Bounds on He₄H₂⁸⁺ (2 × 3 ladder, R = 1.25 bohr) carried over from other molecules

Two electrons move in the continuum around fixed nuclei: He(1), H(1) and He(2) are one row of a square grid of spacing R, and He(3), H(2) and He(4) lie beside them in that order, where R = 1.25. In atomic units Ĥ = h₁ + h₂ + 1/r₁₂, with h = −∇²/2 − 2/r_He(1) − 1/r_H(1) − 2/r_He(2) − 2/r_He(3) − 1/r_H(2) − 2/r_He(4). Energies omit the nuclear repulsion, 1/1.25 + 4·2/1.25 + 2·4/1.25 + 4·2/1.7678 + 2·4/2.5 + 2·4/2.7951 ≈ 24.188. The point group is D2h, with He(1) at (−0.63, −1.25, 0) and H(1) at (−0.63, 0, 0) and the others placed by symmetry. How well do certified results for other charges and sizes bound the energy E of its lowest singlet and triplet, with no new integral?

Bounds are rounded outwards (lower ones down, upper ones up), with L/κ and its weighted sum rounded down and the cost of missing charge up. Percentages come from the printed numbers.

Let another molecule have the certified lower bound L, and fit on some of these centres when enlarged κ times. Scaling gives κT − ΣZ/r + 1/r₁₂ ≥ L/κ with its charges Z, where T is the kinetic energy. Averaging over equivalent placings shares those charges out. From a library of solved molecules of comparable charge and size, a linear program picks some, with weights w that use no more repulsion than Ĥ has (Σw ≤ 1), and leave a share t = 1 − Σwκ ≥ 0 of T. If charges totalling z are missing once w is rounded down, they and tT are bounded like a hydrogenic atom, which costs z²/t for singlets and 5z²/(8t) for triplets. Then E is at least Σ wL/κ less that cost. Each row names a molecule, its charges and the centres that it is put on, and κ is the first two centres' distance here over that in the molecule (rounded up if irrational).

singlets of diatomics | L | κ | Z at He(1) | Z at H(1) | L/κ | w
Be₂⁶⁺ (4, 4) on He(1), H(2) | −18.805 | 1.767767/2.5 ≈ 0.70711 | 1 | 2 | −26.595 | 0.5
C₂¹⁰⁺ (6, 6) on He(1), He(3) | −44.857 | 1.25/1.25 = 1 | 3 | 0 | −44.857 | 0.158
N₂¹²⁺ (7, 7) on He(1), He(2) | −57.682 | 2.5/1.5 = 5/3 | 3.5 | 0 | −34.610 | 0.292
weighted sum |  | 598933/600000 | 1.996 | 1 | −30.4911 | 0.95

With z = 4·0.004 and t = 1067/600000, E ≥ −30.4911 − 0.1440 = −30.6351.

singlets of up to four centres | L | κ | Z at He(1) | Z at H(1) | L/κ | w
Be₃¹⁰⁺ (4, 4, 4) on He(1), H(1), He(2) | −27.140 | 1.25/1.25 = 1 | 2 | 2 | −27.140 | 0.5
He₄⁶⁺ (2, 2, 2, 2) on He(1), He(3), He(4), He(2) | −10.688 | 1.25/1.25 = 1 | 2 | 0 | −10.688 | 0.5
weighted sum |  | 1 | 2 | 1 | −18.9140 | 1

No charge is missing, so E ≥ −18.9140.

singlets of up to six centres | L | κ | Z at He(1) | Z at H(1) | L/κ | w
B₃¹³⁺ (5, 5, 5) on He(1), H(2), He(2) | −43.979 | 1.767767/1 ≈ 1.76777 | 2.5 | 2.5 | −24.879 | 0.026
H₆⁴⁺ (1, 1, 1, 1, 1, 1) on He(1), H(1), He(2), He(3), H(2), He(4) | −3.800 | 1.25/3 = 5/12 | 1 | 1 | −9.120 | 0.166
B₃¹³⁺ (5, 5, 5) on He(1), H(1), He(2) | −42.865 | 1.25/1 = 1.25 | 2.5 | 2.5 | −34.292 | 0.306
He₄⁶⁺ (2, 2, 2, 2) on He(1), He(3), He(4), He(2) | −10.688 | 1.25/1.25 = 1 | 2 | 0 | −10.688 | 0.5
weighted sum |  | 149644303/150000000 | 1.996 | 0.996 | −17.9982 | 0.998

With z = 4·0.004 + 2·0.004 and t = 355697/150000000, E ≥ −17.9982 − 0.2430 = −18.2412. From above, the library's best singlet trial function for this shape, that of H₆⁴⁺ (1, 1, 1, 1, 1, 1) on He(1), H(1), He(2), He(3), H(2), He(4), with κ = 0.625, has T ≤ 1.130, 1/r₁₂ ≤ 0.497 and Σ1/r ≥ 0.972 at He(1)/He(2)/He(3)/He(4) and 1.483 at H(1)/H(2), so E ≤ 1.130/0.625² + (0.497 − 8·0.972 − 2·1.483)/0.625 ≤ −13.499.

triplets of diatomics | L | κ | Z at He(1) | Z at H(1) | L/κ | w
Be₂⁶⁺ (4, 4) on He(1), H(2) | −18.805 | 1.767767/2.5 ≈ 0.70711 | 1 | 2 | −26.595 | 0.5
C₂¹⁰⁺ (6, 6) on He(1), He(3) | −44.837 | 1.25/1.25 = 1 | 3 | 0 | −44.837 | 0.158
N₂¹²⁺ (7, 7) on He(1), He(2) | −57.681 | 2.5/1.5 = 5/3 | 3.5 | 0 | −34.609 | 0.292
weighted sum |  | 598933/600000 | 1.996 | 1 | −30.4876 | 0.95

With z = 4·0.004 and t = 1067/600000, E ≥ −30.4876 − 0.0900 = −30.5776.

triplets of up to four centres | L | κ | Z at He(1) | Z at H(1) | L/κ | w
Be₃¹⁰⁺ (4, 4, 4) on He(1), H(1), He(2) | −26.610 | 1.25/1.25 = 1 | 2 | 2 | −26.610 | 0.5
He₄⁶⁺ (2, 2, 2, 2) on He(1), He(3), He(4), He(2) | −10.651 | 1.25/1.25 = 1 | 2 | 0 | −10.651 | 0.5
weighted sum |  | 1 | 2 | 1 | −18.6305 | 1

No charge is missing, so E ≥ −18.6305.

triplets of up to six centres | L | κ | Z at He(1) | Z at H(1) | L/κ | w
H₆⁴⁺ (1, 1, 1, 1, 1, 1) on He(1), H(1), He(2), He(3), H(2), He(4) | −3.680 | 1.25/3 = 5/12 | 1 | 1 | −8.832 | 0.151
B₃¹³⁺ (5, 5, 5) on He(1), H(1), He(2) | −41.816 | 1.25/1 = 1.25 | 2.5 | 2.5 | −33.453 | 0.303
He₄⁶⁺ (2, 2, 2, 2) on He(1), He(3), He(4), He(2) | −10.651 | 1.25/1.25 = 1 | 2 | 0 | −10.651 | 0.522
Be₄¹⁴⁺ (4, 4, 4, 4) on He(1), H(1), H(2), He(3) | −44.143 | 1.25/0.8 = 1.5625 | 2 | 4 | −28.252 | 0.022
weighted sum |  | 23953/24000 | 1.9965 | 0.9965 | −17.6513 | 0.998

With z = 4·0.0035 + 2·0.0035 and t = 47/24000, E ≥ −17.6513 − 0.1408 = −17.7921. From above, the library's best triplet trial function for this shape, that of H₆⁴⁺ (1, 1, 1, 1, 1, 1) on He(1), H(1), He(2), He(3), H(2), He(4), with κ = 0.625, has T ≤ 1.358, 1/r₁₂ ≤ 0.354 and Σ1/r ≥ 1.061 at He(1)/He(2)/He(3)/He(4) and 1.221 at H(1)/H(2), so E ≤ 1.358/0.625² + (0.354 − 8·1.061 − 2·1.221)/0.625 ≤ −13.445.

Solving this system directly shows the losses. In brackets is each bound's distance from the direct upper bound, relative to the ionization energy (the ion's ground energy, from a separate trial function, less this level's upper bound: −7.342 + 13.950 = 6.608 for ¹Ag, −7.342 + 13.730 = 6.388 for ³B₂u):

spin | direct enclosure | direct, without electron repulsion | carried lower bounds | carried upper bound
singlet | [−13.951352, −13.950453] | −14.688 (11%) | −30.6351 (252%), −18.9140 (75%), −18.2412 (65%) | −13.499 (6.8%)
triplet | [−13.730241, −13.730011] | −14.226 (7.8%) | −30.5776 (264%), −18.6305 (77%), −17.7921 (64%) | −13.445 (4.5%)